The order of the low levels of NeF¹⁷⁺ at R = 0.8 bohr

Two electrons move in the continuum around fixed nuclei: Ne and F are a distance R apart, where R = 0.8. In atomic units Ĥ = h₁ + h₂ + 1/r₁₂, with h = −∇²/2 − 10/r_Ne − 9/r_F. Energies omit the nuclear repulsion, 90/0.8 = 112.5. The point group is C∞v, of whose rotations about the z axis only multiples of 45° are used to sort the states. Levels are numbered 1¹Σ⁺, 2¹Σ⁺, … in each sector. How much of their order can be proved?

Bounds are rounded outwards (lower ones down, upper ones up). Gaps come from the printed numbers.

The states of h below −12.1 are counted by the eigenvalues above 1 of its Birman–Schwinger kernel. Expanding that in 1300 Sturmians, with a bound on the rest, shows that eigenvalue number 18 is at most 0.968, so there are only 17: 7×σ + 4×π + δ. Gaussian orbitals |i⟩ approximate those, and 4×σ + 2×π more allow for correlation. Bounds on their residuals prove h ≥ Σ eᵢ|i⟩⟨i| − 12.1(1 − P), where P projects on all 25. These are the main ones used below, with their radius about the centre of charge, their mean inverse distance from each kind of centre (which shows where they sit) and their e:

orbital | √⟨r²⟩ | ⟨1/r_Ne⟩ | ⟨1/r_F⟩ | e
1σ | 0.411 | 9.98 | 1.27 | −61.343
2σ | 0.453 | 1.28 | 8.96 | −53.112
3σ | 0.415 | 2.60 | 2.42 | −27.388
1π | 0.559 | 2.19 | 1.68 | −24.141
4σ | 0.78 | 2.54 | 1.06 | −20.885
2π | 0.66 | 1.79 | 2.06 | −19.896
5σ | 0.85 | 1.12 | 2.35 | −19.012

Without repulsion a configuration has its bare energy, the sum of its e. A state with an electron outside P is only known to lie above −61.343 − 12.1 = −73.443, a ceiling on every bound from these orbitals. Bazley's projection restores part of the repulsion: by Cauchy–Schwarz, 1/r₁₂ is at least the operator that is (Q r₁₂ Q)⁻¹ on a set Q of configurations and 0 elsewhere, so that replacement lowers every level. Here Q holds all 625 products, and the true Ĥ in the same space gives upper bounds (9.9 s). Each gap is relative to the level's distance below the one-electron ion at −61.303.

level | leading configuration (uncertified) | its bare energy | lower | upper | gap
1¹Σ⁺ | (1σ)² 99% | −61.343 − 61.343 = −122.686 | −117.311 | −116.534 | 1.4%
1³Σ⁺ | 1σ 2σ over 99% | −61.343 − 53.112 = −114.455 | −113.179 | −113.103 | 0.15%
2¹Σ⁺ | 1σ 2σ over 99% | −61.343 − 53.112 = −114.455 | −113.153 | −113.067 | 0.17%
3¹Σ⁺ | (2σ)² over 99% | −53.112 − 53.112 = −106.224 | −101.361 | −100.711 | 1.6%
2³Σ⁺ | 1σ 3σ over 99% | −61.343 − 27.388 = −88.731 | −86.660 | −86.563 | 0.38%
4¹Σ⁺ | 1σ 3σ 99% | −61.343 − 27.388 = −88.731 | −86.382 | −86.170 | 0.85%
1³Π | 1σ 1π 98% | −61.343 − 24.141 = −85.484 | −83.607 | −83.514 | 0.42%
1¹Π | 1σ 1π 96% | −61.343 − 24.141 = −85.484 | −83.492 | −83.353 | 0.63%
3³Σ⁺ | 1σ 4σ 91% | −61.343 − 20.885 = −82.228 | −80.340 | −80.232 | 0.57%
5¹Σ⁺ | 1σ 4σ 77% | −61.343 − 20.885 = −82.228 | −80.173 | −79.998 | 0.94%
2³Π | 1σ 2π 97% | −61.343 − 19.896 = −81.239 | −79.616 | −79.487 | 0.71%
2¹Π | 1σ 2π 96% | −61.343 − 19.896 = −81.239 | −79.490 | −79.285 | 1.1%
4³Σ⁺ | 1σ 5σ 91% | −61.343 − 19.012 = −80.355 | −79.247 | −79.164 | 0.46%

The same calculation puts every other level at −79.152 or above, so exactly 5·1 + 2·2 + 4·3 + 2·6 = 33 states lie lower, counting each level's spin and spatial degeneracy. The proved order is 1¹Σ⁺ < {1³Σ⁺, 2¹Σ⁺} < 3¹Σ⁺ < 2³Σ⁺ < 4¹Σ⁺ < 1³Π < 1¹Π < 3³Σ⁺ < 5¹Σ⁺ < {2³Π, 2¹Π} < 4³Σ⁺, with overlapping enclosures in braces.

Separate Temple–Lehmann bounds with correlated Gaussians narrow 1¹Σ⁺ to [−116.55688, −116.55669], 1³Σ⁺ to [−113.107622, −113.107365], 2¹Σ⁺ to [−113.07179, −113.07166], 3¹Σ⁺ to [−100.73465, −100.73421] and 1³Π to [−83.52866, −83.52101]. That sharpens the order to 1¹Σ⁺ < 1³Σ⁺ < 2¹Σ⁺ < 3¹Σ⁺ < 2³Σ⁺ < 4¹Σ⁺ < 1³Π < 1¹Π < 3³Σ⁺ < 5¹Σ⁺ < {2³Π, 2¹Π} < 4³Σ⁺.

Where one configuration makes up at least half of both a triplet and a singlet of the same symmetry, the best of these enclosures test Hund's rule. The means are those of the pure configuration in each spin:

configuration | levels | ⟨r₁₂⟩ | ⟨1/r₁₂⟩ | singlet − triplet | lower level
1σ 2σ | 1³Σ⁺, 2¹Σ⁺ | 0.811, 0.808 | 1.28, 1.30 | [0.035575, 0.035962] | triplet
1σ 3σ | 2³Σ⁺, 4¹Σ⁺ | 0.549, 0.526 | 2.16, 2.59 | [0.181, 0.490] | triplet
1σ 1π | 1³Π, 1¹Π | 0.602, 0.582 | 2.03, 2.27 | [0.02901, 0.17566] | triplet
1σ 4σ | 3³Σ⁺, 5¹Σ⁺ | 0.590, 0.574 | 2.06, 2.47 | [0.059, 0.342] | triplet
1σ 2π | 2³Π, 2¹Π | 0.764, 0.752 | 1.66, 1.84 | [−0.003, 0.331] | undecided